The Neumann gap of an octomino

· · A ·
B C D ·
E F G H

With ∂ψ/∂n = 0 on the boundary of these 8 unit squares, the continuum −∇² has λ₁ = 0. Bound λ₂. Where does the comparison with a graph lose?

Bounds are rounded outwards (lower ones down, upper ones up). Widths come from the printed bounds.

Let m be the mean of ψ on a square. Over adjacent pairs, Σ(m − m′)² ≤ ∫|∇ψ|², and the variance within the squares is at most ∫|∇ψ|²/π². Adding the variances between and within them gives 1/λ₂ ≤ 1/a + 1/π², where a is the gap of the squares' graph Laplacian.

Dropping EF and FG leaves a tree. Join every pair of squares by its path. By Cauchy–Schwarz, 8/a is at most the largest total length of the paths through one link.

link | smaller side | sizes | each side's summed distances to it | total length
CD | BCEF | 4, 4 | 4, 4 | 4×4 + 4×4 + 4×4 = 48
BC | BE | 2, 6 | 1, 9 | 2×6 + 6×1 + 2×9 = 36
DG | GH | 2, 6 | 1, 9 | 2×6 + 6×1 + 2×9 = 36
BE | E | 1, 7 | 0, 15 | 7 + 15 = 22
GH | H | 1, 7 | 0, 15 | 7 + 15 = 22
AD | A | 1, 7 | 0, 11 | 7 + 11 = 18
CF | F | 1, 7 | 0, 11 | 7 + 11 = 18

So a ≥ 1/6 and λ₂ ≥ 0.163. The full Laplacian has the diagonal (1, 2, 3, 3, 2, 3, 3, 1). With 0.585 taken off it, the pivots are 0.415, 1.42, 1.71, −0.580, 0.711, 1.02, 2.43, 0.0036. Only D's is negative, so a > 0.585 and λ₂ ≥ 0.552. From above, try a bilinear ψ with these corner values:

  ·   ·  10  10   ·
−18 −12   4   9   ·
−18 −12   1  13  21
−18 −12   1  15  21

Summed from A to H, ∫|∇ψ|² = (136 + 216 + 1284 + 484 + 216 + 1014 + 1024 + 304)/6 = 2339/3, ∫ψ² = (2512 + 8208 + 1452 + 1870 + 8208 + 1596 + 2536 + 11176)/36 = 18779/18 and ∫ψ = −1/4. Without its mean, ψ gives λ₂ ≤ 0.748. On triangles of diameter h, Crouzeix–Raviart elements with Liu's correction, and conforming linear ones, give these lower and upper bounds:

h | edges | lower | upper | width/upper | time
1 | 55 | 0.630 | 0.739 | 15% | 7 ms
1/2 | 206 | 0.660 | 0.699 | 5.6% | 20 ms
1/4 | 796 | 0.671 | 0.685 | 2.0% | 20 ms
1/8 | 3128 | 0.6751 | 0.6802 | 0.75% | 0.1 s (also bounding λ₃ to λ₆)

Test each step on an accurate normalized trial state, of energy 0.6775 (uncertified). Its Σ(m − m′)² is 0.5659, which is 84% of that energy. Its means carry 94.72% of the norm, and their Rayleigh quotient on the graph is 0.597, against a ≈ 0.586. The largest jumps in m are 0.40 at FG, 0.35 at CD, 0.31 at GH and 0.30 at BC.